The transverse-field Ising model on an octagonal antiprism, at Γ = 3

With Pauli matrices on 16 sites, H = C − Γ Σ Xᵢ and C = Σ J ZᵢZⱼ over 32 bonds:
J = −1 on the path 1–2–…–16, 1–8, 1–9, 1–10, 2–10, 2–11, 3–11, 3–12, 4–12, 4–13, 5–13, 5–14, 6–14, 6–15, 7–15, 7–16, 8–16, 9–16
Bound the lowest energy E₀.

Bounds are rounded outwards (lower ones down, upper ones up), and the values g(b) are rounded down before they are summed. Errors come from the printed bounds.

C is least, −32, in 2 configurations, such as all up. So −32 − 16×3 = −80 ≤ E₀ ≤ −48, the energy with every X = 1. Give each site half of its bonds' energy, of size at most ½Σ|J|. Xᵢ anticommutes with that, so E₀ ≥ −16×√(3² + 2²) ≥ −57.689.

No off-diagonal element is positive, so E₀ ≥ min Hψ/ψ over configurations, for any ψ > 0 (Barta). Take ψ = r^(C/2) with r = 0.83. If flipping site i raises C by 2bᵢ, then Hψ/ψ = Σ g(bᵢ) with g(b) = −b/2 − 3×0.83ᵇ, which is at least −3.424 at b = 4, −3.067 at 2, −3 at 0, −3.355 at −2, −4.322 at −4. The worst configuration at each value of C:
C | configurations | down spins of the worst | Hψ/ψ
−32 | 2 | {} | 16g(4) ≥ −54.784
−24 | 32 | {1} | 11g(4) + 4g(2) + g(−4) ≥ −54.254
−20 | 240 | {1,9} | 10g(4) + 2g(2) + 2g(0) + 2g(−2) ≥ −53.084
−16 | 560 | {2,9} | 8g(4) + 4g(2) + 2g(0) + 2g(−4) ≥ −54.304
−12 | 2512 | {1,7,9} | 7g(4) + 3g(2) + 2g(0) + 3g(−2) + g(−4) ≥ −53.556
−8 | 5976 | {2,7,9} | 5g(4) + 4g(2) + 4g(0) + 3g(−4) ≥ −54.354
−4 | 12,176 | {2,4,9,11} | 4g(4) + 4g(2) + 2g(0) + 4g(−2) + 2g(−4) ≥ −54.028
0 | 18,234 | {2,5,9,12} | 2g(4) + 4g(2) + 6g(0) + 4g(−4) ≥ −54.404
4 | 17,200 | {1,4,7,9,11} | g(4) + 4g(2) + 4g(0) + 4g(−2) + 3g(−4) ≥ −54.078
8 | 7704 | {2,5,7,9,12} | 2g(2) + 9g(0) + 5g(−4) ≥ −54.744
12 | 896 | {1,4,7,9,11,14} | 8g(0) + 4g(−2) + 4g(−4) ≥ −54.708
16 | 4 | {1,3,5,7,9,11,13,15} | 16g(−2) ≥ −53.68
So Barta's bound is E₀ ≥ −54.784.

The eigenvector certifies −51.84861 ≤ E₀ ≤ −51.84860. It has mean X ≈ 0.87, and weight ≈ 0.022 on the 2 minima of C. Optimized Barta and Rayleigh bounds, with sizes counted after symmetry, and errors from that upper end relative to the 3.8486 that it gains below −48:
  log ψ ∝ C (1 parameter): −54.763 (76%) and −51.665 (4.8%)
  a weight per bond (2 parameters): −54.724 (75%) and −51.665 (4.8%)
  + ZᵢZⱼ at distance 2 (4 parameters, 0.1 s): −53.447 (42%) and −51.810 (1.0%)
  + all ZᵢZⱼ (8 parameters, 0.1 s): −52.695 (22%) and −51.837 (0.30%)
  + any function of each bᵢ (10 parameters, 0.2 s): −52.211 (9.4%) and −51.8452 (0.088%)
Minimizing ⟨H⟩ subject only to ⟨O†O⟩ ≥ 0 needs no enumeration. It gives −52.323 (12%; 25 moments) with O spanned by 1 and single Paulis, −52.323 (12%; 59 moments) with bond ZZ too and −51.901 (1.4%; 425 moments, 2 s) with all bond strings.

The two simple lower bounds at other fields, each retuned:
Γ | anticommutation ≥ | r | Barta ≥ | E₀ ≤
0.25 | −32.25 | 0.43 | −32.14 | −32.12
1 | −35.78 | 0.626 | −34.46 | −34.01
10 | −163.17 | 0.9489 | −161.77 | −160.86